A few dressed operators in place of all of T1 and T2: 8 electrons in 7 orbitals of the molecule O=C[SiH3] with its O–C–Si–H5 dihedral at 90°

The molecule CH₄OSi (SMILES O=C[SiH3]), turned about its C–Si bond so that the dihedral O–C–Si–H5 is 90° (from 121°). Bond lengths in Å: C–Si 1.92; Si–H5, Si–H6 1.46. We keep 8 electrons in 7 atom-centred combinations of RHF/6-31G* orbitals, and freeze the other 24. They are 1 = sp(O), 2 = sp(C→Si), 3 = sp(Si→C), 4 = sp(Si→H5), 5 = s(H5), 6 = sp(Si→H6), 7 = s(H6).

H = Σ h_pq E_pq + ½ Σ (pq|rs)(E_pq E_rs − δ_qr E_ps), where E_pq = a_p†a_q + b_p†b_q, and a and b annihilate up and down electrons. Our bounds are for this finite model, defined by these rounded integrals, with h_pq = h_qp, (pq|rs) = (qp|rs) = (rs|pq) and all others zero. Repulsion integrals under 5 were replaced by their mean field. All energies are in millihartree.
h11 = −2885, h22 = −2673, h33 = −2380, h44 = −2296, h55 = −2180, h66 = −2291, h77 = −2205, h12 = 38, h13 = −26, h14 = 2, h16 = 3, h17 = −3, h23 = −360, h24 = −13, h25 = 2, h26 = −8, h34 = −128, h35 = −19, h36 = −141, h37 = −23, h45 = −320, h46 = −115, h47 = −8, h56 = −8, h57 = −11, h67 = −325
(11|11) = 885, (11|22) = 295, (11|33) = 204, (11|44) = 165, (11|55) = 143, (11|66) = 170, (11|77) = 157, (22|22) = 787, (22|33) = 390, (22|44) = 284, (22|55) = 220, (22|66) = 282, (22|77) = 217, (33|33) = 441, (33|44) = 380, (33|55) = 284, (33|66) = 380, (33|77) = 285, (44|44) = 473, (44|55) = 397, (44|66) = 389, (44|77) = 285, (55|55) = 791, (55|66) = 284, (55|77) = 213, (66|66) = 477, (66|77) = 400, (77|77) = 797
(23|23) = 18, (34|34) = 44, (36|36) = 44, (45|45) = 15, (46|46) = 46, (47|47) = 5, (56|56) = 5, (67|67) = 15
(11|12) = 6, (11|13) = 10, (11|24) = −7, (11|26) = −6, (11|34) = 11, (11|36) = 19, (22|23) = 30, (22|24) = −17, (22|26) = −18, (22|34) = 30, (22|36) = 28, (22|45) = −5, (22|46) = −15, (22|67) = −7, (33|13) = −6, (33|23) = 33, (33|34) = 26, (33|36) = 26, (44|13) = −6, (44|23) = 5, (44|34) = 24, (44|36) = −8, (44|37) = 5, (44|45) = 23, (44|46) = 28, (55|34) = 22, (55|35) = −15, (55|36) = −15, (55|37) = 5, (55|45) = 16, (55|46) = 23, (55|47) = 5, (55|56) = −21, (55|67) = −8, (66|13) = −6, (66|34) = −8, (66|36) = 21, (66|45) = −5, (66|46) = 27, (66|67) = 24, (77|34) = −14, (77|36) = 19, (77|37) = −15, (77|45) = −9, (77|46) = 22, (77|47) = −21, (77|56) = 5, (77|67) = 16
(23|34) = 8, (23|36) = 7, (23|46) = −8, (24|36) = −6, (26|34) = −6, (26|36) = −5, (34|45) = 5, (34|46) = −5, (34|56) = −5, (34|67) = −6, (36|45) = −6, (36|46) = −6, (36|47) = −5, (36|67) = 5, (45|46) = 5, (46|47) = −5, (46|56) = −5, (46|67) = 5

Can we bound the energy E of the lowest singlet to within 0.2 with a few well-chosen sums of cubic operators? The variational 2-RDM (two-electron reduced density matrix) lower bound, or bootstrap, is a semidefinite program. Its unknowns are the one- and two-body moments (expectation values), and it minimizes ⟨H⟩ under conditions that the true state meets. The moments that it finds, the minimizer, need not be those of any state. They can be taken real, and averaged over spin rotations. We start with the sum rules ⟨N⟩ = 8, ⟨E_pq N⟩ = 8⟨E_pq⟩ and ⟨S²⟩ = 0, and with ⟨O†O⟩ ≥ 0 for every O that removes two electrons (the P condition), adds two (Q) or moves one (G). The three-index conditions T1 and T2 are large, so we impose them only on a few chosen operators, such as eigenvectors of their matrices at the current minimizer. Each can give a separate inequality, or a row of a small matrix, which covers their combinations too. At each step we try further conditions, shortlist them by their results, and from that list keep the cheapest that meets the target, or else the cheapest that gains at least half as much as the best.

For orbital 1, say, α1 = a1†a1, β1 = b1†b1, α1′ = 1 − α1, n1 = E11, q1 = n1 − 1, and S1 is its spin. A configuration lists the number of electrons in each orbital. The upper bound comes from a trial state, here the lowest singlet eigenvector, at −13632.223. Its main configurations, with their weights rounded down, are 2111111 17.7%, 2201111 12.4%, 2110211 8.0%, 2111102 7.9%, 2200211 5.5%, 2201102 5.5%. Numbers are computed in floating point unless they are called proved. Proved bounds are rounded outwards. Unproved energies and gains can be off by 1 in their last digit, as we round them so that they add up. Working uses the printed numbers, an expectation value given without working uses the unrounded moments, and a 0 may be a small number rounded.

Step 1. P, Q and G give −13635.120, which leaves a gap of 2.897. We show a few of the moments, rounded, in units of 10⁻⁴. We mostly pick ones that differ a lot from the trial state's, or that a test below depends on.
moment | meaning | trial state | minimizer
q5q7 | excess electrons in s(H5) times excess electrons in s(H6) | 81 | 29
S2·S5 | spin correlation of sp(C→Si) and s(H5) | 50 | 107
S2·S7 | spin correlation of sp(C→Si) and s(H6) | 41 | 97
S3·S4 | spin correlation of sp(Si→C) and sp(Si→H5) | 66 | 129
S3·S5 | spin correlation of sp(Si→C) and s(H5) | −78 | −136
S3·S6 | spin correlation of sp(Si→C) and sp(Si→H6) | 58 | 119
E64 | an electron from sp(Si→H5) to sp(Si→H6) | 562 | 569
Against the trial state, the minimizer changes the terms of H that move no electrons by −3.39. Among the others, it saves most on moving an electron from sp(Si→H5) to sp(Si→H6) (−0.39), then an electron from sp(Si→C) to sp(Si→H5) (−0.28), then two electrons from sp(C→Si) and sp(Si→C) to sp(Si→H5) and sp(Si→H6) (−0.28).

Erdahl's T1 condition is ⟨O†O + OO†⟩ ≥ 0 for any sum O of products of three annihilators. The three-body terms cancel. T2 is like T1, but for products of a creator followed by two annihilators.
We count one eigenvector for each spin multiplet, and mark the quartets with a star. T1's lowest eigenvalues are −38, −31, −28, −28, −27, −25, −21, −21, −19, −18, −17. T2's lowest eigenvalues are −56, −50, −49, −48, −47, −42, −41, −41, −38, −37, −37. The lowest eigenvector of T2 begins 0.17 a3†a6b3 − 0.17 a3†a4b3 − 0.17 a6†b6a4 − 0.16 a4†a6b4 + 0.16 a3†a6b2. These terms carry 14% of its weight, and on their own give ⟨O†O + OO†⟩ = 367, so the small terms are what makes it negative.

To find the numbered tests, we scan thousands of simple three-index inequalities at the minimizer, and pick a few that it breaks, favouring short ones with a large estimated gain.

(1) This tests the amplitude for moving two electrons from sp(Si→C) and sp(Si→H6) to sp(Si→H5) and s(H6) with the T1 operators u = a4a5a7, v = a3a4a5 and w = a3a5a6, writing (u,v) for ⟨u†v + vu†⟩.
(u,u) = ⟨α4α5α7 + α4′α5′α7′⟩ = ⟨1 − α4 − α5 − α7 + α4α5 + α4α7 + α5α7⟩ = 10000 − 4446 − 5560 − 5543 + 25 + 2456 + 3083 = 15
(v,v) = ⟨α3α4α5 + α3′α4′α5′⟩ = ⟨1 − α3 − α4 − α5 + α3α4 + α3α5 + α4α5⟩ = 10000 − 3637 − 4446 − 5560 + 1639 + 1988 + 25 = 9
(w,w) = ⟨α3α5α6 + α3′α5′α6′⟩ = ⟨1 − α3 − α5 − α6 + α3α5 + α3α6 + α5α6⟩ = 10000 − 3637 − 5560 − 4462 + 1988 + 1645 + 2473 = 2447
(u,v) = ⟨−a7†a3 + a7†a3α4 + a7†a3α5⟩ = −16 + 8 + 3 = −5
(u,w) = ⟨a4†a7†a6a3⟩ = 170
(v,w) = ⟨a6†a4 − a6†a4α3 − a6†a4α5⟩ = 284 − 55 − 147 = 82
For O = 11u + 9v − w, (O,O) = 121(15) + 81(9) + 2447 + 198(−5) − 22(170) − 18(82) = −1215, which is impossible. The trial state gives 436.

T2′ extends T2 by letting each of its two squares add its own single annihilators, on any of the same orbitals, to O. Three sets in braces give the orbitals for each of O's three factors. Eigenvectors halfway to the trial state are taken at the mean of its moments and the minimizer's.
A condition's cost is its number of Lagrange multipliers: one for an equation or inequality, and r(r + 1)/2 for each spin block with r rows, which makes 3724 for P, Q and G. Its gain is the rise in the bound when we add it and solve again.
To search for good orbitals for a type of condition, we estimate the gains of many choices, solve with up to three of the most promising, and list the best. Other candidates may just take the orbitals of a numbered test. In all we solve with 13 conditions, and list 11.
condition | cost | gain
(1) with any coefficients | 6 | 0.065
9 lowest T1 eigenvectors as separate inequalities | 9 | 0.949
9 lowest T2 eigenvectors as separate inequalities | 9 | 0.762
18 lowest T2 eigenvectors as separate inequalities | 18 | 0.872
9 lowest T1 eigenvectors as one matrix | 45 | 1.074
9 lowest T1 eigenvectors halfway to the trial state as one matrix | 45 | 1.499
9 lowest T2 eigenvectors as one matrix | 45 | 0.860
9 lowest T2 eigenvectors halfway to the trial state as one matrix | 45 | 1.584
18 lowest T1 eigenvectors as one matrix | 126 | 1.177
T2 on {6,7}†{5}{3,4,5,7} | 126 | 0.055
T2′ on the commutators [H, a_p] | 231 | 0.000
We keep the 9 lowest T1 eigenvectors as separate inequalities, and the gap falls to 1.948.

Step 2. The unit is now 10⁻⁵.
moment | meaning | trial state | minimizer
S2·S5 | spin correlation of sp(C→Si) and s(H5) | 504 | 799
S2·S6 | spin correlation of sp(C→Si) and sp(Si→H6) | −699 | −962
S2·S7 | spin correlation of sp(C→Si) and s(H6) | 409 | 695
E64² | a pair from sp(Si→H5) to sp(Si→H6) | −304 | −762
E62E46 | electrons from sp(C→Si) to sp(Si→H6) and from sp(Si→H6) to sp(Si→H5) | −638 | −232

T1's lowest eigenvalues are −135, −123, −119, −105, −100, −94, −92, −88, −84, −70*, −70*. T2's lowest eigenvalues are −233, −217, −211, −196, −193, −184, −182, −177, −175, −168, −158. The lowest eigenvector of T2 begins 0.23 a2†a7b2 + 0.21 a2†a5b2 − 0.16 a2†a4b3 − 0.14 a2†a4b2 − 0.14 a4†b7a7. These terms carry 16% of its weight, and on their own give ⟨O†O + OO†⟩ = 2176.

(2) This tests the amplitude for moving two electrons from sp(Si→C) and sp(Si→H5) to sp(C→Si) and sp(Si→H6) with the T1 operators u = a2a6a7, v = a4a6a7 and w = a3a4a7.
(u,u) = ⟨α2α6α7 + α2′α6′α7′⟩ = ⟨1 − α2 − α6 − α7 + α2α6 + α2α7 + α6α7⟩ = 88
(v,v) = ⟨α4α6α7 + α4′α6′α7′⟩ = ⟨1 − α4 − α6 − α7 + α4α6 + α4α7 + α6α7⟩ = 97
(w,w) = ⟨α3α4α7 + α3′α4′α7′⟩ = ⟨1 − α3 − α4 − α7 + α3α4 + α3α7 + α4α7⟩ = 24517
(u,v) = ⟨−a4†a2 + a4†a2α6 + a4†a2α7⟩ = −63
(u,w) = ⟨a2†a6†a4a3⟩ = 1211
(v,w) = ⟨a6†a3 − a6†a3α4 − a6†a3α7⟩ = 310
For O = 17u + 11v − w, (O,O) = 289(88) + 121(97) + 24517 + 374(−63) − 34(1211) − 22(310) = −9870, which is impossible. The trial state gives 9612.

condition | cost | gain
lowest T2 eigenvector | 1 | 0.190
(2) with any coefficients | 6 | 0.014
9 lowest T1 eigenvectors as separate inequalities | 9 | 0.501
9 lowest T2 eigenvectors as separate inequalities | 9 | 0.496
9 lowest T1 eigenvectors as one matrix | 45 | 0.586
9 lowest T1 eigenvectors halfway to the trial state as one matrix | 45 | 0.674
9 lowest T2 eigenvectors as one matrix | 45 | 0.597
18 lowest T2 eigenvectors as one matrix | 126 | 0.694
9 lowest T1 eigenvectors in one matrix with those kept | 171 | 0.799
T2 on {6,7}†{2,3}{2,6,7} | 308 | 0.009
We keep the 9 lowest T1 eigenvectors as separate inequalities, and the gap falls to 1.447.

Step 3. The unit is now 10⁻⁴.
moment | meaning | trial state | minimizer
q4q6 | excess electrons in sp(Si→H5) times excess electrons in sp(Si→H6) | 56 | 38
S3·S6 | spin correlation of sp(Si→C) and sp(Si→H6) | 58 | 65
S4·S6 | spin correlation of sp(Si→H5) and sp(Si→H6) | 50 | 44
E64 | an electron from sp(Si→H5) to sp(Si→H6) | 562 | 567
E64² | a pair from sp(Si→H5) to sp(Si→H6) | −30 | −70

T1's lowest eigenvalues are −12, −11, −10, −9.9, −9.3, −8.0, −6.9, −6.6, −6.3*, −6.3*, −6.1. T2's lowest eigenvalues are −17, −16, −16, −16, −15, −14, −14, −13, −13, −13, −12. The lowest eigenvector of T2 begins 0.33 b7†b5b4 − 0.21 a2†b5a5 + 0.21 a7†a5b4 + 0.17 b5†b7b6 + 0.15 a2†b4a4. These terms carry 25% of its weight, and on their own give ⟨O†O + OO†⟩ = 143.

condition | cost | gain
9 lowest T1 eigenvectors as separate inequalities | 9 | 0.214
9 lowest T2 eigenvectors as separate inequalities | 9 | 0.248
18 lowest T1 eigenvectors as separate inequalities | 18 | 0.289
9 lowest T1 eigenvectors as one matrix | 37 | 0.275
9 lowest T2 eigenvectors as one matrix | 45 | 0.330
9 lowest T2 eigenvectors halfway to the trial state as one matrix | 45 | 0.414
18 lowest T2 eigenvectors as one matrix | 139 | 0.459
9 lowest T1 eigenvectors in one matrix with those kept | 352 | 0.648
We keep the 9 lowest T2 eigenvectors halfway to the trial state as one matrix, and the gap falls to 1.033.

Step 4.
moment | meaning | trial state | minimizer
S2·S7 | spin correlation of sp(C→Si) and s(H6) | 41 | 52
S3·S6 | spin correlation of sp(Si→C) and sp(Si→H6) | 58 | 72
S3·S7 | spin correlation of sp(Si→C) and s(H6) | −70 | −83
E43 | an electron from sp(Si→C) to sp(Si→H5) | 627 | 632
E64 | an electron from sp(Si→H5) to sp(Si→H6) | 562 | 592
Against the trial state, the minimizer changes the terms of H that move no electrons by −1.07. Among the others, it saves most on moving an electron from sp(Si→H5) to sp(Si→H6) (−0.49).

T1's lowest eigenvalues are −11, −11, −9.4, −9.1, −7.8, −7.4, −6.2, −5.8*, −5.8*, −5.7, −5.1. T2's lowest eigenvalues are −17, −16, −15, −14, −14, −14, −13, −13, −12, −12*, −11. The lowest eigenvector of T2 begins 0.25 a6†b6a3 − 0.21 a6†b7a3 − 0.20 a7†b6a5 − 0.20 a7†b6a3 + 0.18 a7†b7a5. These terms carry 22% of its weight, and on their own give ⟨O†O + OO†⟩ = 309.

We solve with 11 conditions, and list 9.
condition | cost | gain
lowest T2 eigenvector | 1 | 0.072
9 lowest T1 eigenvectors as separate inequalities | 9 | 0.163
9 lowest T2 eigenvectors as separate inequalities | 9 | 0.212
9 lowest T1 eigenvectors as one matrix | 31 | 0.215
9 lowest T2 eigenvectors as one matrix | 45 | 0.253
T1 on {4,5}{5,6,7}{5,6,7} | 130 | 0.017
18 lowest T1 eigenvectors as one matrix | 139 | 0.317
9 lowest T2 eigenvectors in one matrix with those kept | 171 | 0.312
9 lowest T1 eigenvectors in one matrix with those kept | 328 | 0.360
We keep the 9 lowest T2 eigenvectors as separate inequalities, and the gap falls to 0.821.

Step 5.
moment | meaning | trial state | minimizer
S2·S4 | spin correlation of sp(C→Si) and sp(Si→H5) | −78 | −94
S2·S5 | spin correlation of sp(C→Si) and s(H5) | 50 | 67
S3·S4 | spin correlation of sp(Si→C) and sp(Si→H5) | 66 | 84
E63 | an electron from sp(Si→C) to sp(Si→H6) | 656 | 666
E64 | an electron from sp(Si→H5) to sp(Si→H6) | 562 | 571

T1's lowest eigenvalues are −6.1, −5.5, −4.9, −4.2, −4.0, −3.7, −3.3, −3.1, −3.0*, −3.0*, −2.5. T2's lowest eigenvalues are −9.0, −8.3, −7.8, −7.8, −7.3, −7.1, −6.6, −6.3, −6.0, −5.8*, −5.7. The lowest eigenvector of T2 begins 0.33 b7†b3b2 + 0.21 b5†b3b2 + 0.20 a7†b3a2 − 0.20 b4†b3b2 − 0.20 a3†b2a2. These terms carry 27% of its weight, and on their own give ⟨O†O + OO†⟩ = 297.

condition | cost | gain
lowest T2 eigenvector | 1 | 0.051
9 lowest T1 eigenvectors as separate inequalities | 9 | 0.084
9 lowest T2 eigenvectors as separate inequalities | 9 | 0.101
9 lowest T1 eigenvectors as one matrix | 37 | 0.102
9 lowest T1 eigenvectors halfway to the trial state as one matrix | 37 | 0.116
9 lowest T2 eigenvectors as one matrix | 45 | 0.147
9 lowest T1 eigenvectors in one matrix with those kept | 352 | 0.188
9 lowest T2 eigenvectors in one matrix with those kept | 378 | 0.285
We keep the 9 lowest T2 eigenvectors as one matrix, and the gap falls to 0.674.

Step 6.
moment | meaning | trial state | minimizer
S4·S6 | spin correlation of sp(Si→H5) and sp(Si→H6) | 50 | 65
S5·S6 | spin correlation of s(H5) and sp(Si→H6) | −59 | −73
S5·S7 | spin correlation of s(H5) and s(H6) | 38 | 52
E43 | an electron from sp(Si→C) to sp(Si→H5) | 627 | 631
E62 | an electron from sp(C→Si) to sp(Si→H6) | 209 | 221

T1's lowest eigenvalues are −4.6, −4.3, −3.8, −3.2, −2.7, −2.6, −2.5, −2.3, −2.1, −2.0*, −2.0*. T2's lowest eigenvalues are −7.2, −6.4, −6.0, −5.7, −5.4, −5.2, −5.0, −4.8, −4.5, −4.4, −4.1. The lowest eigenvector of T2 begins 0.30 b6†b5b4 − 0.29 b7†b5b4 + 0.22 a7†b5a5 + 0.20 a4†b5a2 − 0.19 a7†b4a4. These terms carry 30% of its weight, and on their own give ⟨O†O + OO†⟩ = 102.

Braces limit O to some orbitals.
We solve with 11 conditions, and list 9.
condition | cost | gain
lowest T1 eigenvector | 1 | 0.030
lowest T2 eigenvector | 1 | 0.047
9 lowest T1 eigenvectors as separate inequalities | 9 | 0.079
9 lowest T2 eigenvectors as separate inequalities | 9 | 0.093
9 lowest T1 eigenvectors as one matrix | 45 | 0.116
9 lowest T2 eigenvectors as one matrix | 45 | 0.118
T1 on {4,5,6,7} | 220 | 0.002
9 lowest T1 eigenvectors in one matrix with those kept | 378 | 0.184
9 lowest T2 eigenvectors in one matrix with those kept | 666 | 0.278
We keep the 9 lowest T1 eigenvectors in one matrix with those kept, and the gap falls to 0.490.

We stop here, at our limit of six steps.

These six additions cost 495, and fall short of the target. Leaving out each addition in turn would lose 0.000, 0.000, 0.177, 0.003, 0.118 and 0.184. For comparison, P, Q and G would leave 0.283 with all of T1 at a cost of 6958, or 0.010 with all of T2′ at a cost of 74781.

For the conditions that we kept, the Lagrange multipliers write H as a constant plus terms with nonnegative expectation values (a sum-of-squares certificate, too long to print). Rounding them and the trial state, checking in exact arithmetic and rounding the result outwards proves −13632.713 ≤ E ≤ −13632.222.
Evaluating the certificate in the trial state shows where the remaining gap is, rounded so as to add up: 0.022 in P, 0.042 in Q, 0.099 in G, 0.075 in step 3's addition, 0.024 in step 4's addition, 0.086 in step 5's addition and 0.142 in step 6's addition. The other conditions have under 0.001 each.